Frustration among ten commuting Pauli strings on six qubits

Each site has a spin ½ with Pauli matrices X, Y, Z, and a string is a product of these. Using the relations among its commuting terms, find the lowest eigenvalue E₀ of
  (a) H = 2Z₁Z₂ + Y₄Z₅ − 2X₁Y₂X₃ + 2Z₂Z₃X₆ − 3X₃Y₄Z₆ − 3X₃Z₅Z₆ + 3Z₄X₅X₆ + Y₁X₂Y₄Z₆ + 2Z₁Z₃X₄Y₅ − 2Z₁Y₃Y₄Y₆
  (b) H = 3Z₁Z₂ − 3Y₁Y₂X₃ − 3X₃X₄X₆ − 3X₃X₅X₆ + 2Y₄Y₅Z₆ − 2Z₄Z₅Z₆ + 3Y₁Y₂X₅X₆ + 3Z₂Z₃Y₄Y₅ − 2Z₂Y₃X₄Y₆ − X₃Y₄Z₅Y₆
  (c) H = 5Z₁Z₂ − 5X₄Y₅ − 2Y₁X₂Z₃ + 5Z₃X₄X₆ + 3Z₃Y₅X₆ + 3Z₄Z₅Z₆ − 4Z₁X₃Y₄X₅ − 2Z₂Y₃X₄Y₆ − 3Z₂Y₃Y₅Y₆ − 3Z₃Z₄X₅Y₆
  (d) H = 3X₁Z₂ − 3X₄X₅ + Z₁X₂Z₃ − X₁X₃Z₆ + Z₃X₄X₆ − 3Y₄Y₅Z₆ + 2Z₄Z₅Z₆ − 2Z₁Y₂Y₃Z₆ − 2Z₂X₃Y₄Y₅ − Z₃Y₄Z₅Y₆

(a) Give each string the sign that H favours: g₁ = −Z₁Z₂, g₂ = −Y₄Z₅, g₃ = X₁Y₂X₃, g₄ = −Z₂Z₃X₆, g₅ = X₃Y₄Z₆, g₆ = X₃Z₅Z₆, g₇ = −Z₄X₅X₆, g₈ = −Y₁X₂Y₄Z₆, g₉ = −Z₁Z₃X₄Y₅, g₁₀ = Z₁Y₃Y₄Y₆. With the projectors uₖ = (1 − gₖ)/2,
  H = −21 + 4u₁ + 2u₂ + 4u₃ + 4u₄ + 6u₅ + 6u₆ + 6u₇ + 2u₈ + 4u₉ + 4u₁₀.

Where a product is −1, at least one factor is −1. Among the frustrated products are
  g₂g₅g₆ = (−X₃Z₅Z₆)(X₃Z₅Z₆) = −1, so u₂ + u₅ + u₆ ≥ 1
  g₆g₇g₉g₁₀ = (X₃Z₄Y₅Y₆)(−Z₁Z₃X₄Y₅)(Z₁Y₃Y₄Y₆) = (−Z₁Y₃Y₄Y₆)(Z₁Y₃Y₄Y₆) = −1, so u₆ + u₇ + u₉ + u₁₀ ≥ 1
With weights 2 and 4 they add up to 2u₂ + 2u₅ + 6u₆ + 4u₇ + 4u₉ + 4u₁₀ ≥ 6. No coefficient exceeds H's, so E₀ ≥ −21 + 6 = −15.

The strings g₁, g₂, g₃, g₄, g₅ and g₇ are independent, so some state has g₁ = g₂ = g₃ = g₄ = g₅ = g₇ = 1. In it
  g₆ = −g₂g₅ = −1
  g₈ = g₁g₃g₅ = 1
  g₉ = g₁g₂g₄g₇ = 1
  g₁₀ = g₁g₄g₅ = 1
It pays for g₆, and has energy −21 + 6 = −15. The bounds meet, so E₀ = −15.

(b) Let g₁ = −Z₁Z₂, g₂ = Y₁Y₂X₃, g₃ = X₃X₄X₆, g₄ = X₃X₅X₆, g₅ = −Y₄Y₅Z₆, g₆ = Z₄Z₅Z₆, g₇ = −Y₁Y₂X₅X₆, g₈ = −Z₂Z₃Y₄Y₅, g₉ = Z₂Y₃X₄Y₆, g₁₀ = X₃Y₄Z₅Y₆. Then
  H = −25 + 6u₁ + 6u₂ + 6u₃ + 6u₄ + 4u₅ + 4u₆ + 6u₇ + 6u₈ + 4u₉ + 2u₁₀.

Among the frustrated products are
  g₂g₄g₇ = (Y₁Y₂X₅X₆)(−Y₁Y₂X₅X₆) = −1, so u₂ + u₄ + u₇ ≥ 1
  g₃g₆g₁₀ = (−X₃Y₄Z₅Y₆)(X₃Y₄Z₅Y₆) = −1, so u₃ + u₆ + u₁₀ ≥ 1
  g₃g₅g₈g₉ = (−X₃Z₄Y₅Y₆)(−Z₂Z₃Y₄Y₅)(Z₂Y₃X₄Y₆) = (−Z₂Y₃X₄Y₆)(Z₂Y₃X₄Y₆) = −1, so u₃ + u₅ + u₈ + u₉ ≥ 1
With weights 6, 2 and 4 they add up to 6u₂ + 6u₃ + 6u₄ + 4u₅ + 2u₆ + 6u₇ + 4u₈ + 4u₉ + 2u₁₀ ≥ 12, so E₀ ≥ −25 + 12 = −13.

The strings g₁, g₂, g₃, g₄, g₅ and g₈ are independent, so some state has g₁ = g₂ = g₃ = g₄ = g₅ = g₈ = 1. In it
  g₆ = g₃g₄g₅ = 1
  g₇ = −g₂g₄ = −1
  g₉ = −g₃g₅g₈ = −1
  g₁₀ = −g₄g₅ = −1
It pays for g₇, g₉ and g₁₀, and has energy −25 + 6 + 4 + 2 = −13. The bounds meet, so E₀ = −13.

(c) Let g₁ = −Z₁Z₂, g₂ = X₄Y₅, g₃ = Y₁X₂Z₃, g₄ = −Z₃X₄X₆, g₅ = −Z₃Y₅X₆, g₆ = −Z₄Z₅Z₆, g₇ = Z₁X₃Y₄X₅, g₈ = Z₂Y₃X₄Y₆, g₉ = Z₂Y₃Y₅Y₆, g₁₀ = Z₃Z₄X₅Y₆. Then
  H = −35 + 10u₁ + 10u₂ + 4u₃ + 10u₄ + 6u₅ + 6u₆ + 8u₇ + 4u₈ + 6u₉ + 6u₁₀.

Among the frustrated products are
  g₁g₇g₈g₁₀ = (−Z₂X₃Y₄X₅)(Z₂Y₃X₄Y₆)(Z₃Z₄X₅Y₆) = (−Z₃Z₄X₅Y₆)(Z₃Z₄X₅Y₆) = −1, so u₁ + u₇ + u₈ + u₁₀ ≥ 1
  g₁g₄g₆g₇g₉ = (Z₁Z₂Z₃X₄X₆)(−Z₄Z₅Z₆)(Z₁X₃Y₄X₅)(Z₂Y₃Y₅Y₆) = (Z₁Z₂Z₃Y₄Z₅Y₆)(Z₁X₃Y₄X₅)(Z₂Y₃Y₅Y₆) = (−Z₂Y₃Y₅Y₆)(Z₂Y₃Y₅Y₆) = −1, so u₁ + u₄ + u₆ + u₇ + u₉ ≥ 1
With weights 4 and 4 they add up to 8u₁ + 4u₄ + 4u₆ + 8u₇ + 4u₈ + 4u₉ + 4u₁₀ ≥ 8, so E₀ ≥ −35 + 8 = −27.

The strings g₁, g₂, g₃, g₄, g₆ and g₇ are independent, so some state has g₁ = g₂ = g₃ = g₄ = g₆ = 1, g₇ = −1. In it
  g₅ = g₂g₄ = 1
  g₈ = −g₁g₂g₄g₆g₇ = 1
  g₉ = −g₁g₄g₆g₇ = 1
  g₁₀ = g₂g₄g₆ = 1
It pays for g₇, and has energy −35 + 8 = −27. The bounds meet, so E₀ = −27.

(d) Let g₁ = −X₁Z₂, g₂ = X₄X₅, g₃ = −Z₁X₂Z₃, g₄ = X₁X₃Z₆, g₅ = −Z₃X₄X₆, g₆ = Y₄Y₅Z₆, g₇ = −Z₄Z₅Z₆, g₈ = Z₁Y₂Y₃Z₆, g₉ = Z₂X₃Y₄Y₅, g₁₀ = Z₃Y₄Z₅Y₆. Then
  H = −19 + 6u₁ + 6u₂ + 2u₃ + 2u₄ + 2u₅ + 6u₆ + 4u₇ + 4u₈ + 4u₉ + 2u₁₀.

Among the frustrated products are
  g₅g₇g₁₀ = (−Z₃Y₄Z₅Y₆)(Z₃Y₄Z₅Y₆) = −1, so u₅ + u₇ + u₁₀ ≥ 1
  g₁g₄g₆g₉ = (−Z₂X₃Z₆)(Y₄Y₅Z₆)(Z₂X₃Y₄Y₅) = (−Z₂X₃Y₄Y₅)(Z₂X₃Y₄Y₅) = −1, so u₁ + u₄ + u₆ + u₉ ≥ 1
  g₃g₆g₈g₉ = (−Z₁X₂Z₃Y₄Y₅Z₆)(Z₁Y₂Y₃Z₆)(Z₂X₃Y₄Y₅) = (−Z₂X₃Y₄Y₅)(Z₂X₃Y₄Y₅) = −1, so u₃ + u₆ + u₈ + u₉ ≥ 1
With weights 2, 2 and 2 they add up to 2u₁ + 2u₃ + 2u₄ + 2u₅ + 4u₆ + 2u₇ + 2u₈ + 4u₉ + 2u₁₀ ≥ 6, so E₀ ≥ −19 + 6 = −13.

The strings g₁, g₂, g₃, g₄, g₅ and g₆ are independent, so some state has g₁ = g₂ = g₃ = g₄ = g₅ = g₆ = 1. In it
  g₇ = g₂g₆ = 1
  g₈ = g₁g₃g₄ = 1
  g₉ = −g₁g₄g₆ = −1
  g₁₀ = −g₂g₅g₆ = −1
It pays for g₉ and g₁₀, and has energy −19 + 4 + 2 = −13. The bounds meet, so E₀ = −13.